Hydrogen in a hard sphere with a cubic field

In atomic units and without spin, H = ½p² − 1/r + 0.003(x⁴ + y⁴ + z⁴ − 3x²y² − 3y²z² − 3z²x²) in the continuum ball r < 4, with ψ = 0 at its wall. Enclose E, the lowest level with L_z ≡ 0 mod 4, even parity in y and odd parity in z. Levels are counted within that sector.

Bounds are rounded outwards (lower ones and floors down, upper ones up). Gaps come from the printed numbers.

Split off U = 0.003(x⁴ + y⁴ + z⁴ − 3x²y² − 3y²z² − 3z²x²), which is at least −0.512 in the ball. The rest separates, and local energies bound its first levels:
level | orbital (m) | at least | with U = −0.512
1 | 2p (0) | 0.1435 | −0.3685
2 | 4f (0) | 1.1430 | 0.6310
3 | 3p (0) | 1.2615 | 0.7495
4 | 6h (0) | 2.3869 | 1.8749

Try f = r(4 − r)Y(1, 0), where Y(ℓ, m) are normalized spherical harmonics with Condon–Shortley signs, taken real and going as cos mφ.
  (x⁴ + y⁴ + z⁴ − 3x²y² − 3y²z² − 3z²x²)Y(1, 0) = r⁴[(4√21/63)Y(3, 0) + (√1155/231)Y(5, 4) + (5√33/99)Y(5, 0)], and ⟨r⁴⟩ = 1792/33.
With ⟨½p²⟩ = 21/32 and ⟨1/r⟩ = 7/16, E ≤ 0.65625 − 0.4375 ≤ 0.2188, and the variance is 0.1795. Temple's bound E ≥ ⟨H⟩ − variance/(ρ − ⟨H⟩) needs a floor ρ under level 2 but above ⟨H⟩, and 0.6310 is one.

To raise it, replace U by sU − 0.512(1 − s), so that every level rises with s. A floor ρ for one level then stays valid at larger s. There, each negative root of (H − ρ)v = μ(H − ρ)²v in a basis gives a floor ρ + 1/μ for one of the levels below (Lehmann). With 100 polynomials, and each s chosen beforehand from their Ritz values:
s | floor used | new floors, from level 1 | seconds, given the matrices
1 | 1.8749 for level 4 | 0.1408, 1.1558, 1.2756 | 0.004
With ρ = 1.1558 as the floor for level 2, the single function f gives about 0.21875 − 0.1795/0.9371, so E ≥ 0.02. Four orthogonal functions, each normalized, do better:
function | row of H | row of H² | coefficient
r(4 − r)Y(1, 0) | 0.21875, 0.31468, 0.05937, 0.06180 | 0.22739, 0.94198, 0.13991, 0.24056 | 100
r(4 − r)(r − 5/2)Y(1, 0) | 0.31468, 1.48125, 0.05913, 0.07180 | 0.94198, 4.51464, 0.28563, 0.47902 | −19
r³(4 − r)Y(3, 0) | 0.05937, 0.05913, 1.42564, 0.05426 | 0.13991, 0.28563, 3.65517, 0.31429 | −1
r⁵(4 − r)Y(5, 0) | 0.06180, 0.07180, 0.05426, 3.02423 | 0.24056, 0.47902, 0.31429, 16.06726 | −1
That mixture has ⟨H⟩ ≈ 1511.74698/10363 ≈ 0.14588, ⟨H²⟩ ≈ 297.47475/10363 ≈ 0.02871 and variance 0.00743, so 0.1385 ≤ E ≤ 0.1459.

Lehmann's lower bound is Temple's for the best mixture. Here it and Ritz's upper bound use polynomials in r, x, y and z that vanish at the wall, and Δ ≈ 1.02 is the distance to level 2.
degree | functions | Lehmann from 0.6310 | Lehmann from 1.1558 | Ritz | gap/Δ | seconds, given the matrices
2 | 1 | −0.22 | 0.02 | 0.22 | 0.20 | 0.003
3 | 2 | 0.128 | 0.1378 | 0.1447 | 0.0068 | 0.003
4 | 4 | 0.1356 | 0.1393 | 0.1421 | 0.0027 | 0.003
5 | 6 | 0.1367 | 0.1394 | 0.1419 | 0.0025 | 0.004
6 | 10 | 0.1384 | 0.1399 | 0.1411 | 0.0012 | 0.004
8 | 20 | 0.140786 | 0.1408046 | 0.1408109 | 6.2e-6 | 0.004
10 | 35 | 0.1408053 | 0.1408076 | 0.1408097 | 2.1e-6 | 0.005
12 | 56 | 0.140809466 | 0.1408094776 | 0.1408094865 | 8.7e-9 | 0.005

The best function has ⟨x⁴ + y⁴ + z⁴ − 3x²y² − 3y²z² − 3z²x²⟩ ≈ −1.78 (f has 0), and its largest weights are 0.9980 on Y(1, 0), 0.0015 on Y(3, 0), 3.3e-4 on Y(5, 0), 1.1e-4 on Y(5, 4) and 8.8e-7 on Y(7, 0) (uncertified).

Scaling the applied field:
factor | steps in s | level 2's floor before | after | lower | upper
0.1 | 0 | 1.0918 | 1.0918 | 0.143498 | 0.143499
0.3 | 1 | 0.9894 | 1.0872 | 0.143276 | 0.143277
0.7 | 1 | 0.7846 | 1.1566 | 0.142181 | 0.142183
1 | 1 | 0.6310 | 1.1558 | 0.140809 | 0.140810
1.3 | 1 | 0.4774 | 1.1517 | 0.138974 | 0.138975